Bounds on the spin states of a dimer of corner-sharing t₂g ions with eight electrons

The cluster has six orbitals and eight electrons, with model parameters in eV:
- ions A and B: orbitals xz, yz and xy at ε = 0; U = 2, J = 0.3
Each atom has Σ εᵢnᵢ + U Σ nᵢ↑nᵢ↓, plus Kanamori's (U − 5J/2)nᵢnⱼ − 2J Sᵢ·Sⱼ + J(c†ᵢ↑c†ᵢ↓cⱼ↓cⱼ↑ + h.c.) for each pair of its orbitals. The hopping −t Σσ (c†ᵢσ cⱼσ + h.c.) has t = 0.5 for A(xz)–B(xz) and A(yz)–B(yz).

E(S) is this finite model's lowest energy with total spin S, measured from 16.2 eV, the rounded minimum without hopping. Which spin is lowest, and how much of the Hilbert space does a proof need?

Bounds are rounded outwards (lower ones down, upper ones up, after a tiny safety margin that can shift even round values). Differences and percentages come from the printed numbers.

Write n(s) for an atom with n electrons and spin s. The atomic multiplets used below are
- A and B: 2(1) at 1.1; 2(0) at 1.7 and 2.6; 3(3/2) at 3.3; 3(1/2) at 4.2 and 4.8; 4(1) at 8.1; 4(0) at 8.7 and 9.6; 5(1/2) at 14; 6(0) at 21

Sort the states of spin S into classes by the multiplet on each atom, merging classes that differ by a symmetry of the bond pattern. If a state's parts have lengths xₖ, then ⟨H⟩ ≥ Σ fₖxₖ² − 2Σ τₖₗxₖxₗ, where fₖ is class k's atomic energy and τₖₗ, for l < k, is the norm of the hopping between two classes. So this comparison matrix's lowest eigenvalue bounds E(S) from below. H also conserves the parity of the electron count in each of {A(xz), B(xz)}, {A(yz), B(yz)}, A(xy) and B(xy), so each parity sector can have its own matrix, and E(S) is at least the least of their bounds. Numerically a lowest state lies in (even, even, even, even) for S = 0, (even, odd, odd, even) for S = 1 and (odd, odd, odd, odd) for S = 2. There the matrix has eight classes for S = 0, seven classes for S = 1 and two classes for S = 2.

class | A B | f | τ to earlier rows, S = 0 | τ to earlier rows, S = 1 | τ to earlier rows, S = 2 | x² at the bound, S = 0 | true weight
1 | 4(1) 4(1) | 0 | – | – | – | 0.619 | 0.687
2 | 4(1) 4(0) | 0.6 | no such state | – | no such state | – | –
3 | 5(1/2) 3(3/2) | 1.1 | no such state | 0.289 to 1, 0.624 to 2 | 1.00 to 1 | – | –
4 | 4(0) 4(0) | 1.2 | – | no such state | no such state | 0.084 | 0.068
5 | 4(1) 4(0) | 1.5 | no such state | 0.333 to 3 | no such state | – | –
6 | 5(1/2) 3(1/2) | 2 | 0.866 to 1, 0.866 to 4 | 0.645 to 1, 0.809 to 2, 0.312 to 5 | no such state | 0.148 | 0.144
7 | 4(0) 4(0) | 2.1 | 0.500 to 6 | no such state | no such state | 0.028 | 0.007
8 | 5(1/2) 3(1/2) | 2.6 | 0.866 to 1, 0.726 to 4, 0.866 to 7 | 0.500 to 1, 0.645 to 2, 0.456 to 5 | no such state | 0.112 | 0.087
9 | 4(0) 4(0) | 3 | 0.667 to 8 | no such state | no such state | 0.003 | 0.003
10 | 6(0) 2(1) | 5.9 | no such state | 0.577 to 3, 0.540 to 6, 0.354 to 8 | no such state | – | –
11 | 6(0) 2(0) | 6.5 | 0.866 to 6, 0.500 to 8 | no such state | no such state | 0.005 | 0.003
12 | 6(0) 2(0) | 7.4 | 0.816 to 8 | no such state | no such state | 0.001 | 0.0009

With their entries unrounded, the matrices' lowest eigenvalues are at least −0.793, −0.662 and −0.592. Next, keep all states below a cut in f. Alone they give an upper bound. Keeping their coupling to the rest, whose own block is replaced by floors from its comparison matrix, gives a lower bound. For S = 0 the cuts keep 9, 92 and 93 of 105 states. The last row is a verified diagonalization, and the others took 0.2 s in all.

method | E(0) | E(1) | E(2)
classes by charge alone | ≥ −1.035 | ≥ −0.918 | ≥ −0.592
classes by multiplet | ≥ −0.793 | ≥ −0.954 | ≥ −0.592
classes by multiplet and parity | ≥ −0.793 | ≥ −0.662 | ≥ −0.592
cut at 1 eV | [−0.793, 0.001] | [−0.662, 0.001] | [−0.592, 0.001]
cut at 3 eV | [−0.704, −0.663] | [−0.485, −0.466] | [−0.592, −0.591]
cut at 6 eV | [−0.704, −0.673] | [−0.485, −0.484] | [−0.592, −0.591]
all states | [−0.7033, −0.7032] | [−0.4841, −0.4840] | [−0.5913, −0.5912]

For S = 0 the multiplet bound in the sector shown misses the last row's upper end by 0.0898 eV, or 13% of |E(0)|, which measures the gain from hopping. Making the true state's couplings between classes all negative changes nothing, so the slack comes from its parts not attaining the norms and floors. Finer classes needn't help: for S = 1, splitting the charge classes by multiplet lowers the bound. The ground state is a singlet, and the quintet is 111.9 to 112.1 meV higher. Given its upper bound, the rows down to classes by multiplet and parity already exclude the other spins shown.

With every hopping scaled, the bound by multiplet and parity and a numerical eigenvector give these brackets.

factor | E(0) | E(1) | E(2) | width/|E(0)|
0.25 | [−0.04265, −0.04206] | [−0.0359, −0.0273] | [−0.05416, −0.05415] | 1.4%
0.5 | [−0.1824, −0.1734] | [−0.154, −0.105] | [−0.19331, −0.19330] | 5.2%
1.5 | [−1.690, −1.463] | [−1.414, −1.058] | [−1.04766, −1.04765] | 16%
2 | [−2.698, −2.323] | [−2.230, −1.704] | [−1.52425, −1.52424] | 16%